Proving Temple's hypothesis for ¹Σ⁺, ³Σ⁺ and ³Π in BeHeH⁵⁺ (line, R = 1 bohr)

Two electrons move in the continuum around fixed nuclei: He, Be and H lie on a line in that order, with spacing R, where R = 1. In atomic units Ĥ = h₁ + h₂ + 1/r₁₂, with h = −∇²/2 − 2/r_He − 4/r_Be − 1/r_H. Energies omit the nuclear repulsion, 4/1 + 8/1 + 2/2 = 13. The point group is C∞v, of whose rotations about the z axis only multiples of 45° are used to sort the states. In each of the sectors ¹Σ⁺ (totally symmetric), ³Σ⁺ and ³Π (transforming like x), the levels are E₀ ≤ E₁ ≤ …, with each multiplet counted once. How much repulsion must a bound on E₁ keep for Temple's inequality to bound E₀?

Bounds are rounded outwards (lower ones and ρ down, upper ones up). Gaps and widths come from the printed numbers, and the gaps are rounded up.

For a normalized ψ of K symmetrized correlated Gaussians, λ = ⟨Ĥ⟩ is an upper bound and r = (Ĥ − λ)ψ is the residual. If λ < ρ ≤ E₁, then (Ĥ − E₀)(Ĥ − ρ) ≥ 0, which gives Temple's E₀ ≥ λ − ‖r‖²/(ρ − λ). Even with half its kinetic energy, h is certified to stay above −21. So with T the electrons' kinetic energy and any s > 0, Ĥ + c ≥ (T + s)/2 for c = 42 + s/2. Dividing the product by Ĥ + c discounts the residual's short wavelengths, and gives the weighted bound E₀ ≥ λ − μ(ρ + c)/(ρ − λ) for a certified μ ≥ 2⟨r|(T + s)⁻¹|r⟩. Both norms are rounded up far enough to cover the rounding of λ.

The states of h below −1.98 are counted by the eigenvalues above 1 of its Birman–Schwinger kernel. Expanding that in 1518 Sturmians, with a bound on the rest, shows that eigenvalue number 15 is at most 0.941, so there are only 14: 6×σ + 3×π + δ. Gaussian orbitals |i⟩ approximate those, and 4×σ + 2×π more, marked °, allow for correlation. Bounds on their residuals prove h ≥ Σ eᵢ|i⟩⟨i| − 1.98(1 − P), where P projects on all 22. These are the main ones used below, with their radius about the centre of charge, their mean inverse distance from each kind of centre (which shows where they sit) and their e:

orbital | √⟨r²⟩ | ⟨1/r_He⟩ | ⟨1/r_Be⟩ | ⟨1/r_H⟩ | e
1σ | 0.453 | 1.04 | 3.98 | 0.99 | −11.025
2σ | 0.987 | 2.24 | 1.23 | 0.66 | −5.995
3σ | 1.30 | 0.66 | 1.25 | 1.52 | −4.406
1π | 1.10 | 0.86 | 1.19 | 0.75 | −4.318
4σ | 1.5 | 0.92 | 0.85 | 0.79 | −3.076
2π | 1.7 | 0.75 | 0.72 | 0.66 | −2.665
5σ | 2.1 | 0.83 | 0.68 | 0.47 | −2.596
3π | 2.4 | 0.50 | 0.62 | 0.49 | −2.191
6σ | 2.6 | 0.40 | 0.63 | 0.64 | −2.132
8σ° | 1.2 | 1.40 | 1.48 | 1.79 | −1.033
4π° | 1.5 | 1.18 | 1.09 | 0.69 | −0.914
9σ° | 1.5 | 2.13 | 1.22 | 0.73 | −0.645
5π° | 1.5 | 0.80 | 1.84 | 0.75 | −0.401
10σ° | 1.4 | 0.80 | 3.67 | 0.95 | 0.024

Without repulsion a configuration has its bare energy, the sum of its e. A state with an electron outside P is only known to lie above −11.025 − 1.98 = −13.005, a ceiling on every bound from these orbitals. Bazley's projection restores part of the repulsion: by Cauchy–Schwarz, 1/r₁₂ is at least the operator that is (Q r₁₂ Q)⁻¹ on a set Q of configurations and 0 elsewhere, so that replacement lowers every level. A bound is set either by an eigenvalue of the matrix inside Q or by something left outside. Q starts from the lowest two configurations. Each later step adds the lowest one outside if that holds the bound down, and otherwise the one that gains most at that step. The first few give a certificate: with their bare energies D on a diagonal and a rounded matrix M ≥ Q r₁₂ Q, completing squares in D + M⁻¹ − x leaves as many negative ones as there are eigenvalues below x. That is done with the exact M⁻¹ and shown rounded, without terms under 0.0005, and rounding M and x can leave it a little below the table's row for the same configurations. The conclusions use each table's last row, and not these short certificates. Each table also shows how far below λ the two bounds on E₀ fall with that ρ, rounded up.

¹Σ⁺ has 10·11/2 (σ⊗σ) + 5·6/2 (π⊗π) + 1·2/2 (δ⊗δ) = 71 configurations. With K = 256 (49 s), λ = −19.7242401, ‖r‖² = 0.998, s = 10, c = 47 and μ = 2.15×10⁻⁶.

added to Q | its bare energy | ρ set by | ρ | ρ − λ | Temple gap | weighted gap
nothing |  | 1σ 2σ | −17.020 | 2.7042401 | 0.370 | 0.0000239
(1σ)² | −11.025 − 11.025 = −22.050 | 1σ 2σ | −17.020 | 2.7042401 | 0.370 | 0.0000239
1σ 2σ | −11.025 − 5.995 = −17.020 | Q's matrix | −16.019 | 3.7052401 | 0.270 | 0.0000180
1σ 5σ | −11.025 − 2.596 = −13.621 | Q's matrix | −15.985 | 3.7392401 | 0.267 | 0.0000179
1σ 8σ° | −11.025 − 1.033 = −12.058 | Q's matrix | −15.958 | 3.7662401 | 0.265 | 0.0000178
1σ 9σ° | −11.025 − 0.645 = −11.670 | Q's matrix | −15.930 | 3.7942401 | 0.264 | 0.0000177
(2σ)² | −5.995 − 5.995 = −11.990 | Q's matrix | −15.921 | 3.8032401 | 0.263 | 0.0000176
all 71 |  | Q's matrix | −15.865 | 3.8592401 | 0.259 | 0.0000174

Dropping the repulsion already gives ρ > λ. For the first three, with x = −15.986:

rows of M | rows of M⁻¹, to four decimals | diagonal of D + M⁻¹ − x
0.552  −0.100  −0.026 | 1.8491  0.1939  0.0499 | −4.2149
−0.100  1.025  −0.277 | 0.1939  1.0331  0.1427 | −0.0009
−0.026  −0.277  2.041 | 0.0499  0.1427  0.5100 | 2.8750

The quadratic form is about −4.215(v₁ − 0.046v₂ − 0.012v₃)² + 2.876(v₃ + 0.050v₂)² + 0.0007v₂². Outside Q nothing is below 1σ 3σ at −15.431, so E₁ ≥ −15.986, against the table's −15.985.

³Σ⁺ has 10·9/2 (σ⊗σ) + 5·4/2 (π⊗π) = 55 configurations. With K = 256 (52 s), λ = −16.023490, ‖r‖² = 0.960, s = 10, c = 47 and μ = 9.12×10⁻⁶.

added to Q | its bare energy | ρ set by | ρ | ρ − λ | Temple gap | weighted gap
nothing |  | 1σ 3σ | −15.431 | 0.592490 | 1.63 | 0.000486
1σ 2σ | −11.025 − 5.995 = −17.020 | 1σ 3σ | −15.431 | 0.592490 | 1.63 | 0.000486
1σ 3σ | −11.025 − 4.406 = −15.431 | Q's matrix | −14.624 | 1.399490 | 0.686 | 0.000211
1σ 6σ | −11.025 − 2.132 = −13.157 | Q's matrix | −14.602 | 1.421490 | 0.676 | 0.000208
1σ 10σ° | −11.025 + 0.024 = −11.001 | Q's matrix | −14.571 | 1.452490 | 0.661 | 0.000204
2σ 3σ | −5.995 − 4.406 = −10.401 | Q's matrix | −14.566 | 1.457490 | 0.659 | 0.000203
1π 5π° | −4.318 − 0.401 = −4.719 | Q's matrix | −14.563 | 1.460490 | 0.658 | 0.000203
all 55 |  | Q's matrix | −14.541 | 1.482490 | 0.648 | 0.000200

Dropping the repulsion already gives ρ > λ. For the first three, with x = −14.603:

rows of M | rows of M⁻¹, to four decimals | diagonal of D + M⁻¹ − x
1.124  −0.042  0.002 | 0.8908  0.0310  0.0033 | −1.5262
−0.042  1.242  −0.318 | 0.0310  0.8343  0.1099 | 0.0063
0.002  −0.318  2.413 | 0.0033  0.1099  0.4289 | 1.8749

The quadratic form is about 1.875(v₃ + 0.002v₁ + 0.059v₂)² − 1.526(v₁ − 0.020v₂)² + 0.0005v₂². Outside Q nothing is below 1σ 4σ at −14.101, so E₁ ≥ −14.603, against the table's −14.602.

³Π has 10·5 (σ⊗π) + 5·1 (π⊗δ) = 55 configurations. With K = 256 (81 s), λ = −14.345235, ‖r‖² = 1.37, s = 10, c = 47 and μ = 2.40×10⁻⁵. This ψ also reaches ³Φ, which Bazley's bound puts above −13.005.

added to Q | its bare energy | ρ set by | ρ | ρ − λ | Temple gap | weighted gap
nothing |  | 1σ 2π | −13.690 | 0.655235 | 2.10 | 0.001221
1σ 1π | −11.025 − 4.318 = −15.343 | 1σ 2π | −13.690 | 0.655235 | 2.10 | 0.001221
1σ 2π | −11.025 − 2.665 = −13.690 | 1σ 3π | −13.216 | 1.129235 | 1.22 | 0.000719
1σ 3π | −11.025 − 2.191 = −13.216 | Q's matrix | −13.085 | 1.260235 | 1.09 | 0.000646
1σ 4π° | −11.025 − 0.914 = −11.939 | Q's matrix | −13.050 | 1.295235 | 1.06 | 0.000630
1σ 5π° | −11.025 − 0.401 = −11.426 | Q's matrix | −13.048 | 1.297235 | 1.06 | 0.000629
1π 5σ | −4.318 − 2.596 = −6.914 | Q's matrix | −13.047 | 1.298235 | 1.06 | 0.000628
all 55 |  | Q's matrix | −13.041 | 1.304235 | 1.06 | 0.000625

Dropping the repulsion already gives ρ > λ. For the first three, with x = −13.086:

rows of M | rows of M⁻¹, to four decimals | diagonal of D + M⁻¹ − x
1.137  −0.064  −0.309 | 0.9154  0.0326  0.1252 | −1.3416
−0.064  1.659  0.036 | 0.0326  0.6041  −0.0052 | 0.0001
−0.309  0.036  2.250 | 0.1252  −0.0052  0.4617 | 0.3317

The quadratic form is about −1.342(v₁ − 0.024v₂ − 0.093v₃)² + 0.343(v₃ − 0.006v₂)² + 0.0009v₂². Outside Q nothing is below the ceiling at −13.005, so E₁ ≥ −13.086, against the table's −13.085.

Below, E₀ is enclosed by λ and the smallest gap. Separate Ritz calculations bound E₁ from above. The width of E₀'s enclosure is given relative to the ionization energy (the ion's ground energy, from a separate trial function, less this level's upper bound: −11.023 + 19.724 = 8.701 for ¹Σ⁺, −11.023 + 16.023 = 5.000 for ³Σ⁺, −11.023 + 14.345 = 3.322 for ³Π).

sector | leading configurations of E₀ → E₁ (uncertified) | E₀ | width | E₁ | E₁ − E₀
¹Σ⁺ | (1σ)² (98%) → 1σ 2σ (97%) | [−19.7242575, −19.7242401] | 0.00020% | [−15.865, −15.805] | [3.859, 3.920]
³Σ⁺ | 1σ 2σ (99%) → 1σ 3σ (98%) | [−16.023690, −16.023490] | 0.0040% | [−14.541, −14.519] | [1.482, 1.505]
³Π | 1σ 1π (98%) → 1σ 2π (99%) | [−14.345860, −14.345235] | 0.019% | [−13.041, −12.999] | [1.304, 1.347]

The second Ritz value of ψ's Gaussians, −15.800 in ¹Σ⁺, is above E₁ and would be a false ρ. The lowest triplet is ³Σ⁺, as the same methods give ³Π ≥ −14.345860 and at least −13.005 in every other sector.